Certifying the spin gap of an acyclic C₁₂H₁₄ non-Kekulé diradical in the Hubbard model

The molecule is C₁₂H₁₄, with the SMILES [CH2]C(=C)C=CC([CH2])=CC=CC=C. Its 12 carbons, numbered in that order, have one π orbital each, and the 11 bonds are 1–2–3, 4–5–6–7, 8–9–10–11–12, 2–4 and 6–8. The Hamiltonian is H = −t Σ hᵢⱼ + U Σ nᵢ↑nᵢ↓, where hᵢⱼ = Σσ (c†ᵢσ cⱼσ + h.c.) hops along a bond. Here t = 1 and U = 3, so energies are in units of t.

For 12 π electrons in this finite lattice model, E(S) is the lowest energy with total spin S. Which spin lies lowest, and by how much?

Bounds are rounded outwards (lower ones down, upper ones up). Gaps and ratios come from the rounded numbers.

The Hückel levels are ±2.066, ±1.793, ±1.540, ±0.927, ±0.535 and 0 (twice), so 12 free electrons leave an open shell, with two in the two orbitals at 0. That level is spanned by |1⟩ − |3⟩ and |7⟩ − |8⟩ + |10⟩ − |12⟩, which share no atom. Atoms 1, 3, 4, 6, 9 and 11 form one sublattice, against six in the other, so Lieb's theorem gives S = 0, but not the size of the gap. The table has the first four of the seven possible spins.

S | multiplets | free electrons | E(S) ≤ (Lanczos vector)
0 | 226,512 | −13.72 | −7.4761
1 | 382,239 | −13.72 | −7.4551
2 | 196,625 | −12.65 | −6.9249
3 | 44,044 | −10.80 | −5.9115

The trial states suggest Δ = E(1) − E(0) ≈ 0.0210, but a positive lower bound on Δ needs a lower bound on E(1) above −7.4761. We minimize ⟨H⟩ over moments for which ⟨A†B⟩ is a positive semidefinite matrix, and verify the dual solution in interval arithmetic. The sector enters as ⟨A†Z⟩ = 0 for Z = Σnᵢ − 12 and the total Sᶻ − S and S⁺, which annihilate a multiplet's top state. Moments are averaged over particle–hole conjugation and the symmetry (1↔3). Rung 0 draws A and B from 1, cᵢσ, nᵢ, nᵢ↑nᵢ↓, cᵢ↑cᵢ↓ and the spins Sᵢ, and each later rung adds a family, all together with adjoints, spin-rotated images and i ↔ j.

rung | added | moments | seconds | E(0) ≥ | E(1) ≥ | Δ ≥ | Δ ≤
0 | – | 265 and 469 | 0.3 | −13.7216 | −13.7216 | −6.2455 | 6.2665
1 | nᵢ↓cᵢ↑ on the 12 atoms | 346 and 636 | 0.5 | −8.4358 | −8.2039 | −0.7278 | 0.9807
2 | Sᶻᵢcⱼ↑ + S⁻ᵢcⱼ↓ on the 11 bonds | 609 and 1194 | 1.9 | −7.8850 | −7.7675 | −0.2914 | 0.4299
3 | Sᶻᵢcₖ↑ + S⁻ᵢcₖ↓ on the 12 pairs i, k two bonds apart | 1068 and 2152 | 7.5 | −7.6724 | −7.6321 | −0.1560 | 0.2173
4 | c†ᵢσ cⱼσ′ and cᵢσ cⱼσ′ on the 11 bonds | 1370 and 2856 | 15 | −7.6670 | −7.6238 | −0.1477 | 0.2119
5 | nᵢcⱼ↑ on the 11 bonds | 1897 and 3957 | 37 | −7.6556 | −7.6108 | −0.1347 | 0.2005

No rung proves Δ > 0: the last leaves 0.1557 between the bounds on E(1), which is 7.4 times the expected gap. The differences of each rung's two lower bounds, 0.2319, 0.1175, 0.0403, 0.0432 and 0.0448 from rung 1 on, are only estimates. At rung 3, a rotation-invariant mixture with only ⟨S²⟩ ≥ 2 has 1068 moments and gives E(1) ≥ −7.6725, a loss of 0.0404. Keeping Sᶻ = 1 but dropping the condition on S⁺ gives −7.6329, a loss of 0.0008.

Some uncertified moments at rung 5, beside the symmetry-averaged trial states', are:

moment | S = 0, optimum | S = 0, trial | S = 1, optimum | S = 1, trial
⟨Sᶻ₁⟩ | 0.000 | 0.000 | 0.292 | 0.292
⟨Sᶻ₂⟩ | 0.000 | 0.000 | −0.075 | −0.081
⟨Sᶻ₄⟩ | 0.000 | 0.000 | 0.028 | 0.010
⟨Sᶻ₅⟩ | 0.000 | 0.000 | −0.004 | −0.013
⟨Sᶻ₆⟩ | 0.000 | 0.000 | −0.032 | −0.052
⟨Sᶻ₇⟩ | 0.000 | 0.000 | 0.178 | 0.159
⟨Sᶻ₈⟩ | 0.000 | 0.000 | 0.130 | 0.182
⟨Sᶻ₉⟩ | 0.000 | 0.000 | −0.050 | −0.084
⟨h₁₂⟩ | 1.070 | 1.088 | 1.070 | 1.095
⟨h₂₄⟩ | 0.798 | 0.749 | 0.788 | 0.718
⟨h₄₅⟩ | 1.354 | 1.374 | 1.343 | 1.395
⟨h₅₆⟩ | 0.814 | 0.771 | 0.818 | 0.739
⟨h₆₇⟩ | 1.171 | 1.223 | 1.152 | 1.254
⟨h₆₈⟩ | 0.921 | 0.884 | 0.924 | 0.867
⟨h₈₉⟩ | 1.146 | 1.122 | 1.145 | 1.140
⟨h₉,₁₀⟩ | 1.134 | 1.124 | 1.119 | 1.104
electrons per orbital at −0.927 | 1.804 | 1.784 | 1.798 | 1.783
electrons per orbital at −0.535 | 1.680 | 1.677 | 1.653 | 1.694
electrons per orbital at 0.000 | 1.000 | 1.000 | 1.000 | 1.000
electrons per orbital at 0.535 | 0.320 | 0.323 | 0.347 | 0.306

For other values of U the first rungs give these lower bounds on Δ.

U | E(0) ≤ | E(1) ≤ | difference | rung 1 | rung 2 | rung 3
1 | −11.161 | −11.154 | 0.007 | −0.167 | −0.074 | −0.035
2 | −9.092 | −9.076 | 0.016 | −0.477 | −0.191 | −0.102
4 | −6.243 | −6.221 | 0.022 | −0.878 | −0.357 | −0.183
8 | −3.582 | −3.565 | 0.017 | −0.895 | −0.366 | −0.152
16 | −1.868 | −1.859 | 0.009 | −0.584 | −0.230 | −0.073